How much charge puts AlHe¹⁴⁺'s 1sσ level at −78.125?

An electron in ℝ³ has H = −½Δ − λ(13/r_A + 2/r_B) in atomic units, with A and B fixed 0.4 apart. 1sσ is the lowest level with axial angular momentum 0. We enclose the coupling λ at which its energy is −78.125.

Bounds are rounded outwards (lower ones down, upper ones up), and the denominator ⟨P·WP⟩ is rounded down. Gaps come from the printed bounds.

Put ξ = (r_A+r_B)/0.4, η = (r_B−r_A)/0.4 and ψ = e^(−2.5ξ)P(ξ,η). Times 2r_Ar_B, the equation becomes LP = λWP, with W = 6ξ + 4.4η ≥ 1.6 and
LP = −(ξ²−1)(P_ξξ − 5P_ξ) − 2ξ(P_ξ − 2.5P) − (1−η²)(P_ηη − 6.25P) + 2ηP_η.
L is symmetric for the weight e^(−5ξ), under which ξ and η are independent, with ⟨ξ⟩ = 6/5, ⟨ξ²⟩ = 37/25, ⟨η²⟩ = 1/3, ⟨η⁴⟩ = 1/5, ⟨η⁶⟩ = 1/7, ⟨η⁸⟩ = 1/9, ⟨η¹⁰⟩ = 1/11 and ⟨η¹²⟩ = 1/13.

λ is the lowest eigenvalue of this problem, and Temple's bound needs a floor ρ under the second. The values of 1/λ are the eigenvalues of the attraction relative to −½Δ + 78.125. For one charge Z they are (2/25)Z times 1 (once), 1/2, 1/3, …, from hydrogen's levels at m = 0. By Weyl's inequality, the sum's second is at most A's second plus B's first. So 1/λ₂ ≤ (26/25)(1/2) + (4/25)(1), and ρ = 25/17 will do. Adding the two top ones already gives λ ≥ 5/6.

L acts as
L(1) = 6.25 + 5ξ − 6.25η²,
L(η) = 8.25η + 5ξη − 6.25η³,
L(η²) = −2 + 12.25η² + 5ξη² − 6.25η⁴,
L(η³) = −6η + 18.25η³ + 5ξη³ − 6.25η⁵,
L(η⁴) = −12η² + 26.25η⁴ + 5ξη⁴ − 6.25η⁶,
so P = 1 + 2η + 3η² + 3η³ + η⁴ has LP = 0.25 + 5ξ − 1.5η + 10ξη + 18.5η² + 15ξη² + 42.25η³ + 15ξη³ + 7.5η⁴ + 5ξη⁴ − 18.75η⁵ − 6.25η⁶ and WP = 6ξ + 4.4η + 12ξη + 8.8η² + 18ξη² + 13.2η³ + 18ξη³ + 13.2η⁴ + 6ξη⁴ + 4.4η⁵.
Then ⟨P·LP⟩/⟨P·WP⟩ ≈ 111.087/119.017, the mean, is between 0.9333 and 0.9334, so λ ≤ 0.9334. The residual f = LP − 0.93WP is
0.25 − 0.58ξ − 5.592η − 1.16ξη + 10.316η² − 1.74ξη² + 29.974η³ − 1.74ξη³ − 4.776η⁴ − 0.58ξη⁴ − 22.842η⁵ − 6.25η⁶.
Averaged over η, f² is about 8.209 − 9.497ξ + 3.763ξ², and its exact coefficients give ⟨f²⟩ ≤ 2.39. The variance is at most ⟨f²/W⟩/⟨P·WP⟩, and W ≥ 1.6 puts that under 2.39/(1.6×119.017) ≤ 0.0126. Temple's bound, mean − variance/(ρ − mean), is λ ≥ 0.9333 − 0.0126/(25/17 − 0.9334) ≥ 0.909.

Goerisch's device recovers what W ≥ 1.6 wastes: for any polynomial w, ⟨f²/W⟩ ≤ 2⟨fw⟩ − ⟨Ww²⟩ + ⟨(f−Ww)²⟩/1.6. From 1.50 at w = 0, the best w of degrees (0,1) in ξ and η gives 1.44 (λ ≥ 0.9107), (1,2) gives 1.35 (λ ≥ 0.9121), (1,4) gives 0.443 (λ ≥ 0.9263), (2,6) gives 0.352 (λ ≥ 0.9277) and (4,8) gives 0.351 (λ ≥ 0.9278).

At w = 0, dropping any term but the 1 from 1 + 2η + 3η² + 3η³ + η⁴ leaves [0.23, 1.01] without 2η, only λ ≤ 1.05 without 3η², [0.11, 1.01] without 3η³ and [0.804, 0.941] without η⁴.

Lehmann's method maximizes Temple's bound over all P of given degrees in ξ and η, still with ρ = 25/17. The small w has the same degrees as P, and the large w, which the gap refers to, one more in ξ and two more in η. Each row raises whichever degree turns out to help more.
degrees | λ ≥ (small w) | λ ≥ (large w) | λ ≤ | gap/λ | time
(0,0) | none | none | 1.413 | – | 2 ms
(0,1) | 0.017 | 0.740 | 1.061 | 34% | 3 ms
(0,2) | 0.808 | 0.893 | 0.958 | 7.0% | 4 ms
(0,3) | 0.906 | 0.922 | 0.936 | 1.5% | 6 ms
(0,4) | 0.9270 | 0.9306 | 0.9327 | 0.23% | 8 ms
(0,5) | 0.93054 | 0.93204 | 0.93245 | 0.044% | 10 ms
(1,5) | 0.93196 | 0.93217 | 0.93233 | 0.017% | 30 ms
(1,6) | 0.932264 | 0.932302 | 0.932316 | 0.0015% | 40 ms
(1,7) | 0.9322823 | 0.9323093 | 0.9323153 | 0.00064% | 60 ms

By scaling, charges 13 and 2 at the distance 0.4λ have the energy (−78.125)/λ². By the virial theorem, distance times energy falls as they part, so AlHe¹⁴⁺ at 0.4 has 1sσ below (−78.125)/0.932316 ≤ −83.79.